Casimir bounds for spins 3/2 on a ring of 12

All 12 sites have spin s = 3/2. H = Σ J Sᵢ·Sⱼ over 12 bonds:
J = 1 on 1–2, 1–12, 2–3, 3–4, 4–5, 5–6, 6–7, 7–8, 8–9, 9–10, 10–11, 11–12
Bound E₀, the lowest of its 1.7×10⁷ energies, by splitting H into solvable pieces.

Bounds are rounded outwards (lower ones down, upper ones up). Gaps, the slack and its shares come from the printed numbers.

If H is a sum of pieces, E₀ is at least the sum of their lowest eigenvalues. S(A) sums the spins on the sites A, so S(A)² = Σ s(s+1) + 2Σ Sᵢ·Sⱼ. Two such spins of sizes a and b, coupled to c (written a ⊗ b → c), have S(A)·S(B) = [c(c+1) − a(a+1) − b(b+1)]/2. Images are under the 24 symmetries generated by (2 12)(3 11)(4 10)(5 9)(6 8) and (1 2 3 4 5 6 7 8 9 10 11 12).

Minimizing each bond, E₀ ≥ −12×(3/2)×(3/2 + 1) = −45. That would need S₁·S(2,12) = −2×3.75 = −7.5, below its minimum −6.

A star is a site with some of its neighbours. A linear program shares the couplings among stars:
  0.5 S₁·S(2,12) ≥ −0.5×(3/2)×(3 + 1) = −3 [12 images]
Pairs in several pieces get their full J: 2×0.5 = 1 on 1–2 (and pairs equivalent by symmetry). So E₀ ≥ −12×3 = −36.

Any state's mean energy bounds E₀ from above. A collinear state with 2, 4, 6, 8, 10, 12 down satisfies every bond and gives −12×2.25 = −27. In a coupled state Sᵢ acts as gᵢS(A) (projection theorem), with g = 1 at first. Joining A to B adds the energy K times the product S(A)·S(B), where K = Σ J gᵢgⱼ over the bonds between them:
  Align S(1,11) to 3: g = 1/2.
  Align S(2,4) to 3: g = 1/2.
  Align S(5,7) to 3: g = 1/2.
  Align S(8,10) to 3: g = 1/2.
  S(2,4) with S₃, 3 ⊗ 3/2 → 3/2: product (3.75 − 12 − 3.75)/2 = −6, K = 2×1×(1/2) = 1, energy −6; g scales by (12 − 6)/3.75 = 8/5 and −3/5.
  S(8,10) with S₉, 3 ⊗ 3/2 → 3/2: product (3.75 − 12 − 3.75)/2 = −6, K = 2×1×(1/2) = 1, energy −6; g scales by (12 − 6)/3.75 = 8/5 and −3/5.
  S(2,3,4) with S(8,9,10), 3/2 ⊗ 3/2 → 3: product (12 − 3.75 − 3.75)/2 = 2.25, K = 0, energy 0; g scales by 1/2 and 1/2.
  S(5,7) with S₆, 3 ⊗ 3/2 → 3/2: product (3.75 − 12 − 3.75)/2 = −6, K = 2×1×(1/2) = 1, energy −6; g scales by (12 − 6)/3.75 = 8/5 and −3/5.
  S(2,3,4,8,9,10) with S(5,6,7), 3 ⊗ 3/2 → 3/2: product (3.75 − 12 − 3.75)/2 = −6, K = 2×1×(2/5)×(4/5) = 0.64, energy −3.84; g scales by (12 − 6)/3.75 = 8/5 and −3/5.
  S(1,11) with S(2…10), 3 ⊗ 3/2 → 3/2: product (3.75 − 12 − 3.75)/2 = −6, K = 2×1×(1/2)×(16/25) = 0.64, energy −3.84; g scales by (12 − 6)/3.75 = 8/5 and −3/5.
  S(1…11) with S₁₂, 3/2 ⊗ 3/2 → 0: product (0 − 3.75 − 3.75)/2 = −3.75, K = 2×1×(4/5) = 1.6, energy −6.
So E₀ ≤ −4×6 − 2×3.84 = −31.68, with S = 0.

method | certified E₀ | relative gap to −34.131
12 bonds | ≥ −45.000 | 32%
+ 12 stars | ≥ −36.000 | 5.5%
+ mixtures of S(A)², S(B)², S(A)·S(B) on pairs, ≤ 6 connected sites, stars or bicliques (<0.1 s) | ≥ −36.000 | 5.5%
SDP, ⟨O†O⟩ ≥ 0 for O linear in the spins (6 moments, <0.1 s) | ≥ −45.001 | 32%
SDP, O quadratic (126 moments, 0.1 s) | ≥ −34.410 | 0.82%
collinear | ≤ −27.000 | 21%
coupled | ≤ −31.680 | 7.2%
matrix-product state (80 multiplets kept, S = 0, 1 s) | ≤ −34.131 | 0

Uncertified ⟨Sᵢ·Sⱼ⟩, averaged over images, in the matrix-product state (coupled state in brackets): −2.84 (−2.64) on 1–2. The last split's slack, −34.131 + 36 = 1.869, divides among its pieces by how far their means in that state (from unrounded correlations) exceed their minima:
piece | mean | minimum | share with images
0.5 S₁·S(2,12) | −2.844 | −3 | 100%